# Finding the square that refutes an approximate density matrix: 6 electrons in 6 orbitals of cyclopentadienone with its O–C2 bond stretched to 1.40 Å

Cyclopentadienone (C₅H₄O, SMILES O=C1C=CC=C1, with its heavy atoms numbered from the left), with its O–C2 bond stretched from 1.20 to 1.40 Å. Bond lengths in Å: C5–C6 1.33; C2–C6 1.50. We keep 6 electrons in 6 localized RHF/6-31G orbitals, and freeze the other 36. Filled in the mean field: 1 = σ(O–C2), 2 = σ(C2–C6), 3 = π(C5–C6). Empty: 4 = π*(C5–C6), 5 = σ*(C2–C6), 6 = σ*(O–C2). Only the repulsion integrals that round to at least 20 millihartree in size are kept, and the mean field of the others is included in h.

H = Σ h_pq E_pq + ½ Σ (pq|rs) (E_pq E_rs − δ_qr E_ps), where E_pq = a†_p↑ a_q↑ + a†_p↓ a_q↓. It is defined by these rounded integrals, in units of 10 millihartree, with h_pq = h_qp and (pq|rs) = (qp|rs) = (rs|pq). Any others are zero.
h11 = −297, h22 = −304, h33 = −205, h44 = −172, h55 = −206, h66 = −193, h12 = −9, h15 = −4, h16 = 18, h25 = −6, h26 = 5, h34 = 26, h56 = 6
(11|11) = 79, (11|22) = 39, (11|33) = 21, (11|44) = 21, (11|55) = 40, (11|66) = 71, (22|22) = 71, (22|33) = 38, (22|44) = 38, (22|55) = 64, (22|66) = 41, (33|33) = 44, (33|44) = 45, (33|55) = 39, (33|66) = 22, (44|44) = 49, (44|55) = 39, (44|66) = 22, (55|55) = 63, (55|66) = 42, (66|66) = 69
(15|15) = 2, (16|16) = 19, (23|23) = 2, (24|24) = 2, (25|25) = 15, (26|26) = 2, (34|34) = 13, (45|45) = 2, (56|56) = 2
(11|15) = −2, (11|16) = 7, (11|25) = 10, (11|26) = −3, (11|34) = −4, (22|15) = 3, (22|16) = −9, (22|26) = 2, (22|34) = −10, (33|16) = −3, (33|25) = −7, (44|16) = −3, (44|25) = −8, (55|15) = 2, (55|16) = −9, (55|34) = −10, (66|16) = 4, (66|25) = 11, (66|26) = −2, (66|34) = −4
(15|56) = −2, (16|25) = −4, (23|24) = −2, (23|45) = 2, (24|45) = −2, (25|34) = 4, (26|56) = 2

Proved bounds are rounded outwards. Means, estimates and other approximate numbers below are rounded one at a time, so a list of them can miss its exact total in the last digit, and one that shows as zero may just be small.

Several common approximations to the lowest energy E of 6 electrons aren't the energy of any state, so they can fall below E. When one does, its one- and two-electron density matrices must give a negative mean to some operator that is really nonnegative. The aim is to find a simple one, a square |A|² = A†A, since the same squares are what a rigorous lower bound would need.

## A trial state

H is small enough to diagonalize numerically, so we use the ground state and its energy to choose a short trial state, allowing up to six configurations and 20 determinants in all. For an upper bound, mix these configurations, where |2↑↑↓↓0⟩ means a†_1↑ a†_1↓ a†_2↑ a†_3↑ a†_4↓ a†_5↓ acting on the vacuum, and so on:
φ1 = |222000⟩
φ2 = |220200⟩
φ3 = |022002⟩
φ4 = |202020⟩
φ5 = |2↑↑↓↓0⟩ − |2↑↓↑↓0⟩ − |2↓↑↓↑0⟩ + |2↓↓↑↑0⟩
φ6 = |↑↑20↓↓⟩ − |↑↓20↑↓⟩ − |↓↑20↓↑⟩ + |↓↓20↑↑⟩
The determinant |222000⟩ has the energy −2·297 − 2·304 − 2·205 + 79 + 71 + 44 + 4·39 + 4·21 + 4·38 − 2·2 = −1030. By the Slater–Condon rules, the lower triangle of ⟨φi|H + 1030|φj⟩ is
φ1: 0
φ2: 13, 71
φ3: 19, 0, 206
φ4: 15, 0, 0, 196
φ5: 16, 12, 0, 12, 624
φ6: −16, 0, −16, −16, 0, 920
Take ψ = 200 φ1 − 33 φ2 − 18 φ3 − 14 φ4 − 4 φ5 + 3 φ6. Then ⟨ψ|H + 1030|ψ⟩ = −228873 and ⟨ψ|ψ⟩ = 41709, so E ≤ −1030 − 228873/41709 ≤ −1035.48.

## Three approximations

For each excited configuration φk, let v be its matrix element with φ1, d its diagonal element in the matrix above, and s = ⟨φk|φk⟩. Second-order (Epstein–Nesbet) perturbation theory gives it the amplitude −v/d and lowers the energy by v²/d. Treating the excitations as independent solves each 2 × 2 problem with φ1 exactly, which lowers the energy by √((d/2s)² + v²/s) − d/2s. The coupled electron pair approximation CEPA(0) keeps the couplings between the excitations, and solves Σ_l K_kl t_l = −v_k, with K the excited configurations' block of the matrix above. Each excitation then lowers the energy by −v t. We confine all three methods to these configurations, which we picked from the single and double excitations of φ1 in the ground state.

| configuration | v | d | s | second order | independent | CEPA(0) t | −v t |
| --- | --- | --- | --- | --- | --- | --- | --- |
| φ2 | 13 | 71 | 1 | 2.380 | 2.305 | −0.1796 | 2.335 |
| φ3 | 19 | 206 | 1 | 1.752 | 1.738 | −0.0911 | 1.731 |
| φ4 | 15 | 196 | 1 | 1.148 | 1.141 | −0.07407 | 1.111 |
| φ5 | 16 | 624 | 4 | 0.410 | 0.409 | −0.02076 | 0.332 |
| φ6 | −16 | 920 | 4 | 0.278 | 0.278 | 0.0145 | 0.232 |

The energies are about −1035.97 from second-order perturbation theory, −1035.87 from independent excitations and −1035.74 from CEPA(0). Diagonalizing gives E ≈ −1035.75 (computed, not proved), so two of them are too low. Consider second-order perturbation theory.

## Its density matrices

For u = φ1 + t φk, and E₁ the energy of φ1, ⟨u|H − E₁|u⟩ is 2tv + t²d, which is −v²/d at t = −v/d. So the method's energy is Σ w ⟨u|H|u⟩ for these unnormalized vectors u and weights w, with the amplitudes rounded:
u1 = φ1 − 0.183 φ2, with w = 1
u2 = φ1 − 0.092 φ3, with w = 1
u3 = φ1 − 0.077 φ4, with w = 1
u4 = φ1 − 0.026 φ5, with w = 1
u5 = φ1 + 0.017 φ6, with w = 1
u6 = φ1, with w = −4.051742
The last weight makes Σ w ⟨u|u⟩ = 1. With these rounded amplitudes, taking the means of all one- and two-electron operators by the same rule gives the energy −1035.97 and the occupations (1.982, 1.984, 1.930, 0.070, 0.016, 0.018), after rounding. Only φ1 has a negative weight. So a square can be negative only if it is smaller on the other vectors, taken together, than on φ1, for their lengths.

## The search

Let P_pp = a_p↓ a_p↑ and P_pq = a_q↓ a_p↑ + a_p↓ a_q↑ remove singlet pairs, let R_pq = (√2 a_q↑ a_p↑, a_q↓ a_p↑ + a_q↑ a_p↓, √2 a_q↓ a_p↓) remove a triplet pair, and let S_pq = ½ a_p† σ a_q, with σ the Pauli matrices. Write P12 for P_pq with p = 1 and q = 2, and so on, and sum a vector's square over its components. Squares of the P and R make up the D condition, those of their adjoints the Q condition, and those of the E and S the G condition. In each of the six types P, R, P†, R†, E and S, start from an operator A that annihilates φ1, and an operator B that takes φ1, or another configuration, to the same place as A takes an excited configuration. The mean of |A + cB|² is least at c = −⟨A†B⟩/⟨B†B⟩, where it is ⟨A†A⟩ − ⟨A†B⟩²/⟨B†B⟩. To find such pairs, compute these means for every A that annihilates φ1 and every B of its type that doesn't, apart from the E_pp and S_pp.

Of the 32 pairs with |⟨A†B⟩| > 0.02 and ⟨B†B⟩ > 0.1, the table has the eight with the largest ⟨A†B⟩²/⟨B†B⟩, taking at most two of each type.

| A | B | ⟨A†A⟩ | ⟨A†B⟩ | ⟨B†B⟩ | least mean |
| --- | --- | --- | --- | --- | --- |
| P44 | P33 | 0.03349 | −0.18300 | 0.96381 | −0.0013 |
| P66 | P11 | 0.00846 | −0.09200 | 0.99038 | −0.0001 |
| P11† | P66† | 0.00846 | −0.09200 | 0.99038 | −0.0001 |
| P33† | P44† | 0.03349 | −0.18300 | 0.96381 | −0.0013 |
| E16 | E61 | 0.01924 | −0.18400 | 1.98307 | 0.0022 |
| E34 | E43 | 0.0724 | −0.3660 | 1.9330 | 0.0031 |
| S16 | S61 | 0.0127 | 0.1380 | 1.4856 | −0.0001 |
| S34 | S43 | 0.0502 | 0.2745 | 1.4457 | −0.0019 |

An operator can take part in several excitations, and then it needs a partner for each. So in each type, take up to ten operators from the leading pairs, and try every set of two to four of them that has an A and a B and is connected by means above 0.02 in size. The best set is the one whose matrix of means ⟨X†Y⟩ has the lowest eigenvalue, after a penalty for each extra operator. Of the 48 sets tried, here is the best in each type, unless it has only two operators, with the lower triangle of its matrix of means.

For moving an electron:
E25: 0.0196
E34: 0.0000, 0.0724
E43: −0.1040, −0.3660, 1.9330
E52: −0.1540, −0.1040, 0.0000, 1.9881
Before rounding, its lowest eigenvalue is about −0.0269.

## A negative square

Among the best sets of each type, the most negative eigenvalue is about −0.0269, and comes from moving an electron. Rounding its eigenvector gives the square
|0.94 E25 + E34 + 0.24 E43 + 0.12 E52|²
Its matrix elements ⟨u|·|u⟩ in u1, u2, u3, u4, u5 and u6 are about 0.03626, 0.14522, 0.12042, 0.08269, 0.14621 and 0.14400. With their weights these add up to about −0.05265, and exact arithmetic confirms that the sum is negative. In ψ, which is a real state, the same square has the mean 0.00839.

## Result

So it is proved that no state, pure or mixed, has these density matrices: they break the G condition. The lowest eigenvalues of the whole D, Q and G matrices, in these operators, are about −0.0012, −0.0012 and −0.0314. Imposing all three conditions and minimizing gives a lower bound of about −1035.93 (computed, not proved), which rules out the approximate energy too, by 0.04.

# The same method for 6 electrons in 6 orbitals of cyclopentadienone with its O–C2 bond stretched to 2.30 Å

Cyclopentadienone (C₅H₄O, SMILES O=C1C=CC=C1, with its heavy atoms numbered from the left), with its O–C2 bond stretched from 1.20 to 2.30 Å. Bond lengths in Å: C5–C6 1.33; C2–C6 1.50. We keep 6 electrons in 6 localized RHF/6-31G orbitals, and freeze the other 36. Filled in the mean field: 1 = σ(O–C2), 2 = σ(C2–C6), 3 = π(C5–C6). Empty: 4 = π*(C5–C6), 5 = σ*(C2–C6), 6 = σ*(O–C2). Only the repulsion integrals that round to at least 20 millihartree in size are kept, and the mean field of the others is included in h.

H = Σ h_pq E_pq + ½ Σ (pq|rs) (E_pq E_rs − δ_qr E_ps), where E_pq = a†_p↑ a_q↑ + a†_p↓ a_q↓. It is defined by these rounded integrals, in units of 10 millihartree, with h_pq = h_qp and (pq|rs) = (qp|rs) = (rs|pq). Any others are zero.
h11 = −233, h22 = −305, h33 = −209, h44 = −174, h55 = −209, h66 = −129, h12 = −14, h15 = −11, h16 = 32, h25 = −5, h26 = −2, h34 = 26, h56 = 2
(11|11) = 61, (11|22) = 41, (11|33) = 23, (11|44) = 22, (11|55) = 43, (11|66) = 38, (22|22) = 70, (22|33) = 39, (22|44) = 39, (22|55) = 64, (22|66) = 23, (33|33) = 44, (33|44) = 46, (33|55) = 39, (33|66) = 15, (44|44) = 51, (44|55) = 39, (44|66) = 15, (55|55) = 63, (55|66) = 24, (66|66) = 72
(12|12) = 2, (15|15) = 3, (16|16) = 8, (23|23) = 2, (24|24) = 2, (25|25) = 15, (34|34) = 14, (45|45) = 2
(11|12) = 2, (11|16) = −9, (11|25) = 10, (11|34) = −4, (22|12) = 2, (22|15) = 4, (22|16) = −8, (22|26) = 2, (22|34) = −10, (33|15) = 2, (33|16) = −3, (33|25) = −7, (44|15) = 2, (44|16) = −3, (44|25) = −8, (55|15) = 3, (55|16) = −9, (55|26) = 2, (55|34) = −10, (66|16) = 11, (66|25) = 4, (66|26) = −3, (66|34) = −2
(12|15) = 2, (12|25) = 2, (16|25) = −3, (23|24) = −2, (23|45) = 2, (24|45) = −2, (25|34) = 4

Several common approximations to the lowest energy E of 6 electrons aren't the energy of any state, so they can fall below E.

## A trial state

H is small enough to diagonalize numerically, so we use the ground state and its energy to choose a short trial state, allowing up to six configurations and 20 determinants in all. For an upper bound, mix these configurations, where |2↑↑↓↓0⟩ means a†_1↑ a†_1↓ a†_2↑ a†_3↑ a†_4↓ a†_5↓ acting on the vacuum, and so on:
φ1 = |222000⟩
φ2 = |220200⟩
φ3 = |202020⟩
φ4 = |022002⟩
φ5 = |2↑↑↓↓0⟩ − |2↑↓↑↓0⟩ − |2↓↑↓↑0⟩ + |2↓↓↑↑0⟩
φ6 = |↑↑20↓↓⟩ − |↑↓20↑↓⟩ − |↓↑20↓↑⟩ + |↓↓20↑↑⟩
The determinant |222000⟩ has the energy −2·233 − 2·305 − 2·209 + 61 + 70 + 44 + 4·41 + 4·23 + 4·39 − 2·2 − 2·2 = −915. By the Slater–Condon rules, the lower triangle of ⟨φi|H + 915|φj⟩ is
φ1: 0
φ2: 14, 73
φ3: 15, 0, 195
φ4: 8, 0, 0, 119
φ5: 16, 12, 12, 0, 632
φ6: −12, 0, −12, −12, 0, 594
Take ψ = 100 φ1 − 18 φ2 − 7 φ3 − 6 φ4 − 2 φ5 + 2 φ6. Then ⟨ψ|H + 915|ψ⟩ = −47981 and ⟨ψ|ψ⟩ = 10441, so E ≤ −915 − 47981/10441 ≤ −919.59.

## Three approximations

| configuration | v | d | s | second order | independent | CEPA(0) t | −v t |
| --- | --- | --- | --- | --- | --- | --- | --- |
| φ2 | 14 | 73 | 1 | 2.685 | 2.593 | −0.1884 | 2.638 |
| φ3 | 15 | 195 | 1 | 1.154 | 1.147 | −0.0746 | 1.119 |
| φ4 | 8 | 119 | 1 | 0.538 | 0.535 | −0.0655 | 0.524 |
| φ5 | 16 | 632 | 4 | 0.405 | 0.404 | −0.0203 | 0.325 |
| φ6 | −12 | 594 | 4 | 0.242 | 0.242 | 0.01737 | 0.208 |

The energies are about −920.02 from second-order perturbation theory, −919.92 from independent excitations and −919.81 from CEPA(0). Diagonalizing gives E ≈ −919.88 (computed, not proved), so two of them are too low. Consider second-order perturbation theory.

## Its density matrices

For u = φ1 + t φk, and E₁ the energy of φ1, ⟨u|H − E₁|u⟩ is 2tv + t²d, which is −v²/d at t = −v/d. So the method's energy is Σ w ⟨u|H|u⟩ for these unnormalized vectors u and weights w, with the amplitudes rounded:
u1 = φ1 − 0.192 φ2, with w = 1
u2 = φ1 − 0.077 φ3, with w = 1
u3 = φ1 − 0.067 φ4, with w = 1
u4 = φ1 − 0.025 φ5, with w = 1
u5 = φ1 + 0.02 φ6, with w = 1
u6 = φ1, with w = −4.051382
With these rounded amplitudes, taking the means of all one- and two-electron operators by the same rule gives the energy −920.02 and the occupations (1.989, 1.984, 1.924, 0.076, 0.016, 0.011), after rounding. Only φ1 has a negative weight. So a square can be negative only if it is smaller on the other vectors, taken together, than on φ1, for their lengths.

## The search

Of the 32 pairs with |⟨A†B⟩| > 0.02 and ⟨B†B⟩ > 0.1, the table has the eight with the largest ⟨A†B⟩²/⟨B†B⟩, taking at most two of each type.

| A | B | ⟨A†A⟩ | ⟨A†B⟩ | ⟨B†B⟩ | least mean |
| --- | --- | --- | --- | --- | --- |
| P44 | P33 | 0.0369 | −0.1920 | 0.9606 | −0.0015 |
| P55 | P22 | 0.0059 | −0.0770 | 0.9900 | −0.0001 |
| P22† | P55† | 0.0059 | −0.0770 | 0.9900 | −0.0001 |
| P33† | P44† | 0.0369 | −0.1920 | 0.9606 | −0.0015 |
| E25 | E52 | 0.02006 | −0.15400 | 1.98814 | 0.0081 |
| E34 | E43 | 0.0787 | −0.3840 | 1.9263 | 0.0022 |
| S25 | S52 | 0.0089 | 0.1155 | 1.4850 | −0.0001 |
| S34 | S43 | 0.0553 | 0.2880 | 1.4410 | −0.0023 |

Of the 48 sets tried, here is the best in each type, unless it has only two operators, with the lower triangle of its matrix of means.

For moving an electron:
E25: 0.0201
E34: 0.0000, 0.0787
E43: −0.1000, −0.3840, 1.9263
E52: −0.1540, −0.1000, 0.0000, 1.9881
Before rounding, its lowest eigenvalue is about −0.0267.

## A negative square

Among the best sets of each type, the most negative eigenvalue is about −0.0267, and comes from moving an electron. Rounding its eigenvector gives the square
|0.91 E25 + E34 + 0.24 E43 + 0.12 E52|²
Its matrix elements ⟨u|·|u⟩ in u1, u2, u3, u4, u5 and u6 are about 0.03447, 0.12087, 0.14465, 0.08582, 0.14688 and 0.14400. With their weights these add up to about −0.05071, and exact arithmetic confirms that the sum is negative. In ψ, which is a real state, the same square has the mean 0.00759.

## Result

So it is proved that no state, pure or mixed, has these density matrices: they break the G condition. The lowest eigenvalues of the whole D, Q and G matrices, in these operators, are about −0.0015, −0.0015 and −0.0317. Imposing all three conditions and minimizing gives a lower bound of about −920.10 (computed, not proved), which is 0.08 below the approximate energy. So these squares rule out the method's density matrices, but this bound doesn't rule out its energy.

# The same method for 6 electrons in 6 orbitals of cyclopentadienone with its O–C2 bond stretched to 2.80 Å

Cyclopentadienone (C₅H₄O, SMILES O=C1C=CC=C1, with its heavy atoms numbered from the left), with its O–C2 bond stretched from 1.20 to 2.80 Å. It lies in the yz plane. Bond lengths in Å: C5–C6 1.33; C2–C6 1.50. We keep 6 electrons in 6 localized RHF/6-31G orbitals, and freeze the other 36. Filled in the mean field: 1 = sp(C2), 2 = σ(C2–C6), 3 = πx(C5–C6). Empty: 4 = πx*(C5–C6), 5 = σ*(C2–C6), 6 = pz(O). Only the repulsion integrals that round to at least 20 millihartree in size are kept, and the mean field of the others is included in h.

H = Σ h_pq E_pq + ½ Σ (pq|rs) (E_pq E_rs − δ_qr E_ps), where E_pq = a†_p↑ a_q↑ + a†_p↓ a_q↓. It is defined by these rounded integrals, in units of 10 millihartree, with h_pq = h_qp and (pq|rs) = (qp|rs) = (rs|pq). Any others are zero.
h11 = −234, h22 = −305, h33 = −209, h44 = −175, h55 = −209, h66 = −102, h12 = −12, h15 = −12, h16 = −23, h25 = −6, h34 = 27, h56 = −2
(11|11) = 63, (11|22) = 42, (11|33) = 23, (11|44) = 22, (11|55) = 44, (11|66) = 27, (22|22) = 70, (22|33) = 39, (22|44) = 39, (22|55) = 64, (22|66) = 18, (33|33) = 44, (33|44) = 46, (33|55) = 38, (33|66) = 13, (44|44) = 51, (44|55) = 39, (44|66) = 13, (55|55) = 63, (55|66) = 18, (66|66) = 77
(12|12) = 2, (15|15) = 3, (16|16) = 3, (23|23) = 2, (24|24) = 2, (25|25) = 15, (34|34) = 14, (45|45) = 2
(11|12) = 2, (11|16) = 8, (11|25) = 11, (11|34) = −4, (22|15) = 4, (22|16) = 5, (22|34) = −11, (33|15) = 2, (33|16) = 2, (33|25) = −7, (44|15) = 2, (44|16) = 2, (44|25) = −8, (55|15) = 3, (55|16) = 6, (55|34) = −10, (66|16) = −8, (66|25) = 2, (66|26) = 2, (66|34) = −2
(12|15) = 2, (12|25) = 2, (16|25) = 2, (23|24) = −2, (23|45) = 2, (24|45) = −2, (25|34) = 4

Several common approximations to the lowest energy E of 6 electrons aren't the energy of any state, so they can fall below E.

## A trial state

H is small enough to diagonalize numerically, so we use the ground state and its energy to choose a short trial state, allowing up to six configurations and 20 determinants in all. For an upper bound, mix these configurations, where |2↑↑↓↓0⟩ means a†_1↑ a†_1↓ a†_2↑ a†_3↑ a†_4↓ a†_5↓ acting on the vacuum, and so on:
φ1 = |222000⟩
φ2 = |220200⟩
φ3 = |202020⟩
φ4 = |2↑↑↓↓0⟩ − |2↑↓↑↓0⟩ − |2↓↑↓↑0⟩ + |2↓↓↑↑0⟩
φ5 = |↑↑20↓↓⟩ − |↑↓20↑↓⟩ − |↓↑20↓↑⟩ + |↓↓20↑↑⟩
φ6 = |↑220↓0⟩ − |↓220↑0⟩
The determinant |222000⟩ has the energy −2·234 − 2·305 − 2·209 + 63 + 70 + 44 + 4·42 + 4·23 + 4·39 − 2·2 − 2·2 = −911. By the Slater–Condon rules, the lower triangle of ⟨φi|H + 911|φj⟩ is
φ1: 0
φ2: 14, 71
φ3: 15, 0, 191
φ4: 16, 12, 12, 624
φ5: 8, 0, 8, 0, 558
φ6: −4, 0, −4, 0, 0, 140
Take ψ = 200 φ1 − 37 φ2 − 15 φ3 − 4 φ4 − 3 φ5 + 5 φ6. Then ⟨ψ|H + 911|ψ⟩ = −175408 and ⟨ψ|ψ⟩ = 41744, so E ≤ −911 − 175408/41744 ≤ −915.20.

## Three approximations

| configuration | v | d | s | second order | independent | CEPA(0) t | −v t |
| --- | --- | --- | --- | --- | --- | --- | --- |
| φ2 | 14 | 71 | 1 | 2.761 | 2.661 | −0.1937 | 2.712 |
| φ3 | 15 | 191 | 1 | 1.178 | 1.171 | −0.0761 | 1.142 |
| φ4 | 16 | 624 | 4 | 0.410 | 0.409 | −0.02045 | 0.327 |
| φ5 | 8 | 558 | 4 | 0.115 | 0.115 | −0.0132 | 0.106 |
| φ6 | −4 | 140 | 2 | 0.114 | 0.114 | 0.0264 | 0.106 |

The energies are about −915.58 from second-order perturbation theory, −915.47 from independent excitations and −915.39 from CEPA(0). Diagonalizing gives E ≈ −915.49 (computed, not proved), so one of them is too low. Consider second-order perturbation theory.

## Its density matrices

For u = φ1 + t φk, and E₁ the energy of φ1, ⟨u|H − E₁|u⟩ is 2tv + t²d, which is −v²/d at t = −v/d. So the method's energy is Σ w ⟨u|H|u⟩ for these unnormalized vectors u and weights w, with the amplitudes rounded:
u1 = φ1 − 0.197 φ2, with w = 1
u2 = φ1 − 0.079 φ3, with w = 1
u3 = φ1 − 0.026 φ4, with w = 1
u4 = φ1 − 0.014 φ5, with w = 1
u5 = φ1 + 0.029 φ6, with w = 1
u6 = φ1, with w = −4.05022
With these rounded amplitudes, taking the means of all one- and two-electron operators by the same rule gives the energy −915.58 and the occupations (1.998, 1.984, 1.920, 0.080, 0.018, 0.001), after rounding. Only φ1 has a negative weight. So a square can be negative only if it is smaller on the other vectors, taken together, than on φ1, for their lengths.

## The search

Of the 46 pairs with |⟨A†B⟩| > 0.02 and ⟨B†B⟩ > 0.1, the table has the eight with the largest ⟨A†B⟩²/⟨B†B⟩, taking at most two of each type.

| A | B | ⟨A†A⟩ | ⟨A†B⟩ | ⟨B†B⟩ | least mean |
| --- | --- | --- | --- | --- | --- |
| P44 | P33 | 0.0388 | −0.1970 | 0.9585 | −0.0017 |
| P55 | P22 | 0.0062 | −0.0790 | 0.9903 | −0.0001 |
| P22† | P55† | 0.0062 | −0.0790 | 0.9886 | −0.0001 |
| P33† | P44† | 0.0388 | −0.1970 | 0.9585 | −0.0017 |
| E25 | E52 | 0.0195 | −0.1580 | 1.9858 | 0.0069 |
| E34 | E43 | 0.08303 | −0.39400 | 1.92238 | 0.0023 |
| S25 | S52 | 0.0094 | 0.1185 | 1.4841 | −0.0001 |
| S34 | S43 | 0.0582 | 0.2955 | 1.4377 | −0.0025 |

Of the 47 sets tried, here is the best in each type, unless it has only two operators, with the lower triangle of its matrix of means.

For removing a triplet pair:
R25: 0.0050
R56: 0.0000, 0.0012
R12: −0.1740, 0.0840, 5.9459
Before rounding, its lowest eigenvalue is about −0.0025.

For adding a singlet pair:
P22†: 0.0062
P15†: 0.0000, 0.0038
P55†: −0.0790, −0.0580, 0.9886
Before rounding, its lowest eigenvalue is about −0.0045.

For adding a triplet pair:
R14†: 0.0074
R23†: 0.0000, 0.0041
R45†: 0.1740, 0.1560, 5.7101
Before rounding, its lowest eigenvalue is about −0.0039.

For moving an electron:
E25: 0.0195
E34: 0.0000, 0.0830
E43: −0.1040, −0.3940, 1.9224
E52: −0.1580, −0.1040, 0.0000, 1.9858
Before rounding, its lowest eigenvalue is about −0.0294.

For moving an electron with a spin matrix:
S12: 0.0016
S25: 0.0000, 0.0094
S52: −0.0435, 0.1185, 1.4841
Before rounding, its lowest eigenvalue is about −0.0034.

## A negative square

Among the best sets of each type, the most negative eigenvalue is about −0.0294, and comes from moving an electron. Rounding its eigenvector gives the square
|0.94 E25 + E34 + 0.25 E43 + 0.13 E52|²
Its matrix elements ⟨u|·|u⟩ in u1, u2, u3, u4, u5 and u6 are about 0.040730, 0.131994, 0.093496, 0.160310, 0.159039 and 0.158800. With their weights these add up to about −0.05761, and exact arithmetic confirms that the sum is negative. In ψ, which is a real state, the same square has the mean 0.00732.

## Result

So it is proved that no state, pure or mixed, has these density matrices: they break the G condition. The lowest eigenvalues of the whole D, Q and G matrices, in these operators, are about −0.0025, −0.0045 and −0.0318. Imposing all three conditions and minimizing gives a lower bound of about −915.64 (computed, not proved), which is 0.06 below the approximate energy. So these squares rule out the method's density matrices, but this bound doesn't rule out its energy.